Sturmian bounds for H₇⁶⁺ as a hexagonal pyramid

Nuclei 1–6 (charge 1) are at height z = 0, 2 from the z axis, at azimuths 0°, 60°, …, 300°; nucleus 7 (charge 1) is at (0,0,2). They are held fixed. An electron in ℝ³, at distances r₁, …, r₇ from them, has H = −½Δ − 1/r₁ − … − 1/r₇ in atomic units. We enclose its ground energy E.

Bounds are rounded outwards (lower ones down, upper ones up), and the ratios Mv/v up for E's lower bound and down for its upper one. Gaps and percentages of −E come from the printed bounds.

The point group C₆v makes the sites within {1–6} equivalent. The table gives the distances Rᵢⱼ, the potential of the other charges Zⱼ, and ⟨H⟩ (rounded up) in each nucleus's own 1s orbital. Distances, overlaps and matrices are shown rounded, but used unrounded.
site | to 1 | to 2 | to 3 | to 4 | to 5 | to 6 | to 7 | Σ Zⱼ/Rᵢⱼ | 1s energy
1 | 0 | 2 | 3.46 | 4 | 3.46 | 2 | 2.83 | 2.18 | −2.61
7 | 2.83 | 2.83 | 2.83 | 2.83 | 2.83 | 2.83 | 0 | 2.12 | −2.59
Site 1 gives E ≤ −2.61, and merging all 7 units of charge gives E ≥ −24.5.

In the inner product of −½Δ + k²/2, k/rᵢ = Σₙ Pᵢₙ/n, where Pᵢₙ projects on the n² Sturmians of shell n about site i (hydrogen orbitals, all with exponent k). So H ≥ −k²/2 exactly when K = Σ ZᵢPᵢₙ/n is at most k (Birman–Schwinger). Past shell N, replacing 1/n by 1/(N+1) raises K and gives a lower bound on E, while replacing it by 0 gives an upper bound. As Σₙ Pᵢₙ = 1, either leaves a finite matrix.

For N = 1, K ≤ 3.5 + ½Σ ZᵢPᵢ₁, and that sum's nonzero eigenvalues are those of Mᵢⱼ = S(Rᵢⱼ)Zⱼ, with the overlap S(R) = (1+kR)e^(−kR). For a positive v, the top one lies between the least and greatest (Mv)ᵢ/vᵢ (Collatz–Wielandt). At k = 4.1, S(2) = 0.0025 and the rest are under 0.0005. With v = 1 the greatest ratio is 1.006. So K ≤ 3.5 + 1.006/2 ≤ 4.1, and E ≥ −8.405.
For the upper bound, K ≥ Σ ZᵢPᵢ₁. At k = 1.5, S(2) = 0.199, S(2.83) = 0.075, S(3.46) = 0.034 and S(4) = 0.017. Here are M, with its columns summed over equivalent sites, and a v:
M | 1–6 | 7 | v | Mv/v
1 | 1.484 | 0.075 | 2 | 1.521
7 | 0.452 | 1 | 1 | 1.904
So K reaches 1.521 ≥ 1.5, and E ≤ −1.125.

More shells, with k tuned, give these bounds in interval arithmetic. Only functions invariant under C₆v are needed, as the ground state is positive.
N | functions | tail 7/(N+1) | lower | upper | gap/(−E) | time
1 | 2 | 7/2 | −8.02 | −1.16 | 221% | 40 ms
2 | 7 | 7/3 | −4.59 | −1.75 | 92% | 30 ms
3 | 16 | 7/4 | −3.48 | −2.37 | 36% | 20 ms
4 | 30 | 7/5 | −3.21 | −2.82 | 13% | 30 ms
6 | 77 | 1 | −3.123 | −3.069 | 1.7% | 40 ms
8 | 159 | 7/9 | −3.111 | −3.090 | 0.68% | 80 ms
12 | 463 | 7/13 | −3.1057 | −3.0997 | 0.19% | 0.4 s
16 | 1017 | 7/17 | −3.1045 | −3.1019 | 0.084% | 1.9 s
20 | 1894 | 1/3 | −3.1041 | −3.1026 | 0.048% | 7.6 s
From N = 12 to 20 the gap falls like N^−2.7. The upper bound passes site 1's −2.61 by N = 4. An uncertified Ritz calculation in 337 Gaussians gives −3.1035.

A cut only misprices the weight beyond it. Here, uncertified, are the N = 20 trial state's weights ⟨Pᵢₙ⟩ in percent, the Gaussians' ⟨1/rᵢ⟩ = −∂E/∂Zᵢ, and the same derivative of the N = 2 lower bound.
site | n=1 | 2 | 3 | 4 | 5 | 6 | n>6 | ⟨1/rᵢ⟩ | at N=2
1 | 8.3 | 16.0 | 24.8 | 25.4 | 15.3 | 5.8 | 4.4 | 0.510 | 1.28
7 | 7.8 | 17.2 | 30.1 | 29.3 | 10.9 | 1.8 | 2.9 | 0.526 | 0.996
So ⟨−½Δ⟩ ≈ −3.103 + 6×0.510 + 0.526 ≈ 0.48. Cutting only some sites from 12 shells to 2 drops the lower bound from −3.106 to −4.502 for {1–6} (45% of −E) and −3.192 for {7} (2.8%).

Multiplying every length by t, at N = 12, with the nuclear repulsion U ≥ 7.603/t:
t | E | gap/(−E) | E + U at least
0.25 | [−9.0088, −9.0061] | 0.030% | 21.4
0.5 | [−5.4568, −5.4533] | 0.064% | 9.74
0.75 | [−3.9460, −3.9415] | 0.11% | 6.19
1 | [−3.1057, −3.0997] | 0.19% | 4.49
1.25 | [−2.5707, −2.5624] | 0.32% | 3.51
1.5 | [−2.202, −2.189] | 0.59% | 2.86
2 | [−1.733, −1.708] | 1.5% | 2.06
E rises with t (Lieb–Simon), so each row's lower bound holds out to the next, starting from −24.5 at t = 0. That keeps E + U above hydrogen's −0.5 for all t ≤ 2.